Low levels of a Martin-type power law for bottom–charm mesons, bounded by tangent power laws

In the continuum in three dimensions, H = −0.4∇² + V(r), in GeV and GeV⁻¹, for a reduced mass of 1.25, with V(r) = 7r^(1/10) − 8. A level (n,ℓ) has n radial nodes and angular momentum ℓ. Bound (0,0), (0,1), (0,2), (1,1), (2,0), (1,2), (0,4), (2,1) and (1,3), with errors relative to each level's kinetic energy.

Bounds are rounded outwards (lower ones down, upper ones up). Errors and gaps come from the printed numbers.

Here V′ = 0.7/r^(9/10) is positive, and V″ = −0.63/r^(19/10). If V is a convex function of h(r), each tangent c + a h lies below V and bounds every level from below, by min–max. Concavity gives upper bounds. Any contact radius t is valid. The tables round the best t, and give the tangent's a and c, the level in the potential a h, and the bound that results. Errors are measured from the middle of the node count's intervals, in the last table.

For h = −1/r, rV″ + 2V′ = 0.77/r^(9/10) is positive, so V is convex in h. Then a = 0.7t^(11/10) and c = 7.7t^(1/10) − 8. The Coulomb levels give E ≥ c − 0.625a²/N², with N = n + ℓ + 1. This is best where t³V′ = 0.7t^(21/10) equals 0.8N².
level | N | t | a | c | level of a h | lower | error
(0,0) | 1 | 1.07 | 0.7541 | −0.2477 | −0.3554 | −0.604 | 42%
(0,1) | 2 | 2.1 | 1.583213 | 0.2930 | −0.3917 | −0.099 | 22%
(0,2) | 3 | 3 | 2.3439 | 0.5941 | −0.3815 | 0.212 | 15%
(1,1) | 3 | 3 | 2.3439 | 0.5941 | −0.3815 | 0.212 | 44%
(2,0) | 3 | 3 | 2.3439 | 0.5941 | −0.3815 | 0.212 | 72%
(1,2) | 4 | 4 | 3.2164 | 0.8450 | −0.4041 | 0.440 | 33%
(0,4) | 5 | 4.9 | 4.021 | 1.0263 | −0.4042 | 0.622 | 8.9%
(2,1) | 4 | 4 | 3.2164 | 0.8450 | −0.4041 | 0.440 | 55%
(1,3) | 5 | 4.9 | 4.021 | 1.0263 | −0.4042 | 0.622 | 27%

For h = r², rV″ − V′ = −1.33/r^(9/10) is negative, so V is concave in h. Then a = 0.35/t^(19/10) and c = 6.65t^(1/10) − 8. The oscillator gives E ≤ c + M√(0.4a), with M = 4n + 2ℓ + 3. This is best where t³V′ = 0.7t^(21/10) equals 0.2M².
level | M | t | a | c | level of a h | upper | error
(0,0) | 3 | 1.57 | 0.14855 | −1.0432 | 0.7313 | −0.311 | 39%
(0,1) | 5 | 2.6 | 0.05697 | −0.6832 | 0.7548 | 0.072 | 23%
(0,2) | 7 | 3.5 | 0.032385 | −0.4625 | 0.7967 | 0.335 | 16%
(1,1) | 9 | 4.5 | 0.02009 | −0.2707 | 0.8068 | 0.537 | 38%
(2,0) | 11 | 5.4 | 0.0142076 | −0.1284 | 0.8292 | 0.701 | 49%
(1,2) | 11 | 5.4 | 0.0142076 | −0.1284 | 0.8292 | 0.701 | 31%
(0,4) | 11 | 5.4 | 0.0142076 | −0.1284 | 0.8292 | 0.701 | 10%
(2,1) | 13 | 6.3 | 0.01060 | −0.0062 | 0.8465 | 0.841 | 43%
(1,3) | 13 | 6.3 | 0.01060 | −0.0062 | 0.8465 | 0.841 | 26%

For h = ln r, rV″ + V′ = 0.07/r^(9/10) is positive, so V is convex in h. Then a = 0.7t^(1/10) and c = −8 + 7t^(1/10) − 0.7t^(1/10) ln(t). By scaling, E ≥ c + a[ε − ½ ln(2.5a)], where ε is a node-count bound for −∇² + ln r.
level | ε | t | a | c | level of a h | lower | error
(0,0) | 1.0443 | 1.29 | 0.7181 | −1.0023 | 0.5398 | −0.463 | 3.1%
(0,1) | 1.6411 | 2.3 | 0.760801 | −1.02567 | 1.00399 | −0.0217 | 1.6%
(0,2) | 2.0133 | 3.2 | 0.786345 | −1.05119 | 1.31739 | 0.2662 | 1.1%
(1,1) | 2.1509 | 3.7 | 0.79784 | −1.0654 | 1.4406 | 0.375 | 3.0%
(2,0) | 2.2896 | 4.2 | 0.80802 | −1.0794 | 1.5660 | 0.486 | 4.5%
(1,2) | 2.3874 | 4.6 | 0.815406 | −1.09030 | 1.65633 | 0.5660 | 2.3%
(0,4) | 2.4971 | 5.1 | 0.823863 | −1.10364 | 1.75963 | 0.6559 | 0.70%
(2,1) | 2.4909 | 5.1 | 0.82386 | −1.1036 | 1.7545 | 0.650 | 3.7%
(1,3) | 2.5797 | 5.6 | 0.831605 | −1.11662 | 1.84097 | 0.7243 | 1.9%

For h = √r, rV″ + V′/2 = −0.28/r^(9/10) is negative, so V is concave in h. Then a = 1.4/t^(2/5) and c = 5.6t^(1/10) − 8. By scaling, E ≤ c + 0.4ε(2.5a)^(4/5), where ε is a node-count bound for −∇² + √r.
level | ε | t | a | c | level of a h | upper | error
(0,0) | 1.8334 | 1.37 | 1.23435 | −2.2209 | 1.8064 | −0.414 | 11%
(0,1) | 2.3005 | 2.4 | 0.98638 | −1.8876 | 1.8944 | 0.007 | 5.9%
(0,2) | 2.6576 | 3.3 | 0.86841 | −1.6899 | 1.9764 | 0.287 | 4.2%
(1,1) | 2.8544 | 3.9 | 0.81227 | −1.5836 | 2.0123 | 0.429 | 11%
(2,0) | 3.0512 | 4.6 | 0.76037 | −1.4768 | 2.0403 | 0.564 | 15%
(1,2) | 3.1204 | 4.9 | 0.741395 | −1.4354 | 2.0449 | 0.610 | 8.5%
(0,4) | 3.2124 | 5.2 | 0.72398 | −1.3963 | 2.0655 | 0.670 | 2.7%
(2,1) | 3.2859 | 5.5 | 0.70792 | −1.3591 | 2.0752 | 0.717 | 13%
(1,3) | 3.3576 | 5.8 | 0.69304 | −1.3238 | 2.0847 | 0.761 | 6.9%

A validated node count gives the true levels. They are shown with the gap between the best bounds above and the uncertified kinetic energy and mean radius:
level | E between | envelope gap | ⟨T⟩ | ⟨r⟩
(0,0) | −0.4521 and −0.4520 | 14% | 0.359 | 1.46
(0,1) | −0.01560 and −0.01559 | 7.6% | 0.380 | 2.45
(0,2) | 0.27052 and 0.27053 | 5.3% | 0.394 | 3.41
(1,1) | 0.3869 and 0.3870 | 14% | 0.399 | 4.15
(2,0) | 0.5040 and 0.5041 | 19% | 0.405 | 4.91
(1,2) | 0.57545 and 0.57546 | 11% | 0.408 | 5.09
(0,4) | 0.65878 and 0.65879 | 3.4% | 0.412 | 5.30
(2,1) | 0.6653 and 0.6654 | 16% | 0.413 | 5.83
(1,3) | 0.73229 and 0.73230 | 8.8% | 0.416 | 6.03

Of the eight steps between these levels in order of energy, the envelopes prove (0,0) < (0,1), (0,1) < (0,2), (0,2) < (1,1), (1,1) < (2,0), (2,0) < (1,2), (1,2) < (0,4) and (2,1) < (1,3). Convexity in −1/r itself (Baumgartner–Grosse–Martin) puts (1,1) above (0,2), (2,0) above (1,1), (2,1) above (1,2) and (1,3) above (0,4), in fact by 0.12, 0.12, 0.090 and 0.074. Concavity in r² puts (2,0) below (1,2), (1,2) below (0,4) and (2,1) below (1,3), in fact by 0.071, 0.083 and 0.067.